A particle in a polyiamond of 44 triangles

·· ▼A ▲B ·· ·· ·· ·· ·· ·· ·· ··
·· ·· ▼C ▲D ▼E ▲F ·· ▲G ·· ·· ··
·· ·· ▲H ▼I ▲J ▼K ▲L ▼M ▲N ▼O ··
·· ▲P ▼Q ▲R ▼S ▲T ▼U ▲V ▼W ▲X ▼Y
▲Z ▼a ▲b ▼c ▲d ▼e ▲f ▼g ▲h ·· ··
▼i ▲j ▼k ▲l ▼m ▲n ▼o ▲p ▼q ▲r ··

These equilateral triangles of side 1 are joined along their common edges. Bound the lowest eigenvalue λ₁ of the continuum −∇² with hard walls. Which corners limit the accuracy?

Bounds are rounded outwards (lower ones down, upper ones up), and the tabulated levels μ are rounded down. Gaps come from the printed bounds.

The area is 11√3, so Faber–Krahn gives λ₁ ≥ 0.9535. Along the three lattice directions, chord lengths ℓ are at most (6, 5, 5) in S, T and e; (5, 5, 5) in U; (6, 5, 4) in I, J, f and o. Each chord costs at least π²/ℓ², |∇ψ|² is 2/3 of the three squared derivatives' sum, and no triangle, listed or not, has a smaller Σ1/ℓ² than the first, so λ₁ ≥ (2π²/3)(1/36 + 1/25 + 1/25) ≥ 0.7091.

Crouzeix–Raviart functions are linear on each triangle and match only at edge midpoints. Their lowest level μ obeys μu = 16u − 4s, where s sums u over the other edges of an edge's two triangles. By Collatz–Wielandt, the largest s/u for any positive u on the 54 inner edges bounds μ from below:

edge | u | s | s/u ≤
AB | 2 | 5 | 2.500
BC | 5 | 2 + 16 = 18 | 3.600
CD | 16 | 5 + 18 + 35 = 58 | 3.625
DE | 18 | 16 + 35 + 16 = 67 | 3.723
DI | 35 | 16 + 18 + 36 + 60 = 130 | 3.715
EF | 16 | 18 + 40 = 58 | 3.625
FK | 40 | 16 + 67 + 66 = 149 | 3.725
GM | 26 | 57 + 39 = 96 | 3.693
HI | 36 | 35 + 36 + 60 = 131 | 3.639
HQ | 36 | 36 + 34 + 64 = 134 | 3.723
IJ | 60 | 35 + 36 + 67 + 84 = 222 | 3.700
JK | 67 | 40 + 60 + 84 + 66 = 250 | 3.732
JS | 84 | 60 + 67 + 87 + 97 = 311 | 3.703
KL | 66 | 40 + 67 + 57 + 80 = 244 | 3.697
LM | 57 | 26 + 66 + 80 + 39 = 211 | 3.702
LU | 80 | 66 + 57 + 95 + 80 = 298 | 3.725
MN | 39 | 26 + 57 + 21 + 39 = 143 | 3.667
NO | 21 | 39 + 39 = 78 | 3.715
NW | 39 | 39 + 21 + 57 + 28 = 145 | 3.718
PQ | 34 | 36 + 26 + 64 = 126 | 3.706
Pa | 26 | 34 + 21 + 41 = 96 | 3.693
QR | 64 | 36 + 34 + 87 + 79 = 236 | 3.688
RS | 87 | 84 + 64 + 79 + 97 = 324 | 3.725
Rc | 79 | 64 + 87 + 65 + 78 = 294 | 3.722
ST | 97 | 84 + 87 + 95 + 96 = 362 | 3.732
TU | 95 | 80 + 97 + 96 + 80 = 353 | 3.716
Te | 96 | 97 + 95 + 85 + 81 = 358 | 3.730
UV | 80 | 80 + 95 + 57 + 65 = 297 | 3.713
VW | 57 | 39 + 80 + 65 + 28 = 212 | 3.720
Vg | 65 | 80 + 57 + 65 + 40 = 242 | 3.724
WX | 28 | 39 + 57 + 8 = 104 | 3.715
XY | 8 | 28 | 3.500
Za | 21 | 26 + 8 + 41 = 75 | 3.572
Zi | 8 | 21 + 8 = 29 | 3.625
ab | 41 | 26 + 21 + 65 + 41 = 153 | 3.732
bc | 65 | 79 + 41 + 41 + 78 = 239 | 3.677
bk | 41 | 41 + 65 + 21 + 26 = 153 | 3.732
cd | 78 | 79 + 65 + 85 + 62 = 291 | 3.731
de | 85 | 96 + 78 + 62 + 81 = 317 | 3.730
dm | 62 | 78 + 85 + 33 + 35 = 231 | 3.726
ef | 81 | 96 + 85 + 65 + 56 = 302 | 3.729
fg | 65 | 65 + 81 + 56 + 40 = 242 | 3.724
fo | 56 | 81 + 65 + 32 + 28 = 206 | 3.679
gh | 40 | 65 + 65 + 18 = 148 | 3.700
hq | 18 | 40 + 15 + 9 = 64 | 3.556
ij | 8 | 8 + 21 = 29 | 3.625
jk | 21 | 41 + 8 + 26 = 75 | 3.572
kl | 26 | 41 + 21 + 33 = 95 | 3.654
lm | 33 | 62 + 26 + 35 = 123 | 3.728
mn | 35 | 62 + 33 + 32 = 127 | 3.629
no | 32 | 56 + 35 + 28 = 119 | 3.719
op | 28 | 56 + 32 + 15 = 103 | 3.679
pq | 15 | 18 + 28 + 9 = 55 | 3.667
qr | 9 | 18 + 15 = 33 | 3.667

So μ ≥ 16 − 4×362/97 = 104/97, from ST. Liu's bound 1/λ₁ ≤ 1/μ + (0.1893h)² allows for what such functions miss on triangles of side h. With h = 1 it gives λ₁ ≥ 1.032. From above, take a continuous piecewise linear ψ with these values on the lattice with h = 1/2, where dots lie on the wall:

     ·   ·   ·
       ·   0   ·
         ·   0   ·   ·   ·       ·
           ·   2   3   3   ·   ·   ·
             ·   5   7   6   ·   2   ·   ·   ·
           ·   7  11  12  10   7   4   2   ·
         ·   7  13  16  16  13   9   4   ·   ·   ·
       ·   7  14  18  20  18  13   7   2   0   ·
     ·   6  12  17  20  20  16  10   ·   ·   ·
   ·   4   9  14  17  18  16  12   6   ·
 ·   2   6   9  12  14  13  11   7   3   ·
   ·   2   4   6   7   7   7   5   3   1   ·
     ·   ·   ·   ·   ·   ·   ·   ·   ·   ·   ·

With Σψ² = 7144 and Σψψ′ = 19687 over neighbouring pairs, λ₁ ≤ 32(21432 − 19687)/(21432 + 19687) ≤ 1.359. On finer meshes, the same two methods give:

h | edges | μ | lower | upper | gap/upper | time
1/2 | 240 | 1.2308 | 1.217 | 1.349 | 9.8% | 20 ms
1/4 | 1008 | 1.2617 | 1.258 | 1.306 | 3.7% | 40 ms
1/8 | 4128 | 1.273 | 1.272 | 1.292 | 1.5% | 0.1 s
1/16 | 16704 | 1.27846 | 1.2782 | 1.2856 | 0.58% | 1.6 s (also bounding λ₂ to λ₅)

The finest mesh also proves λ₂ ≥ ρ = 2.92. For a normalized trial state u of energy Λ < ρ and a field σ with div σ = −Λu, let η² = ∫|σ − ∇u|². Lehmann–Goerisch gives 1/λ₁ ≤ 1/Λ + ρη²/(Λ²(ρ − Λ)).

degree | triangles | η² | lower | upper Λ | gap/upper | time
2 | 176 | 0.0131 | 1.268 | 1.292 | 1.9% | 20 ms
4 | 176 | 0.0035 | 1.2778 | 1.2841 | 0.49% | 50 ms
2 | 304, graded | 0.0018 | 1.2802 | 1.2835 | 0.26% | 30 ms
4 | 432, graded | 1.6×10⁻⁵ | 1.281861 | 1.2818901 | 0.0023% | 0.1 s

At a corner of angle θ, ψ grows as r to the power 180°/θ. With degree 4 and no grading, the small triangles that touch singular corners hold these shares of η²:

corner shared by | angle | exponent | share
VWXgh | 300° | 3/5 | 44.0%
FGKLM | 300° | 3/5 | 43.7%
NOWXY | 300° | 3/5 | 7.0%
CDHI | 240° | 3/4 | 2.9%
GMNO | 240° | 3/4 | 1.5%
BCDE | 240° | 3/4 | 0.4%
the other five together | – | – | 0.1%

The rest of the mesh holds 0.4%.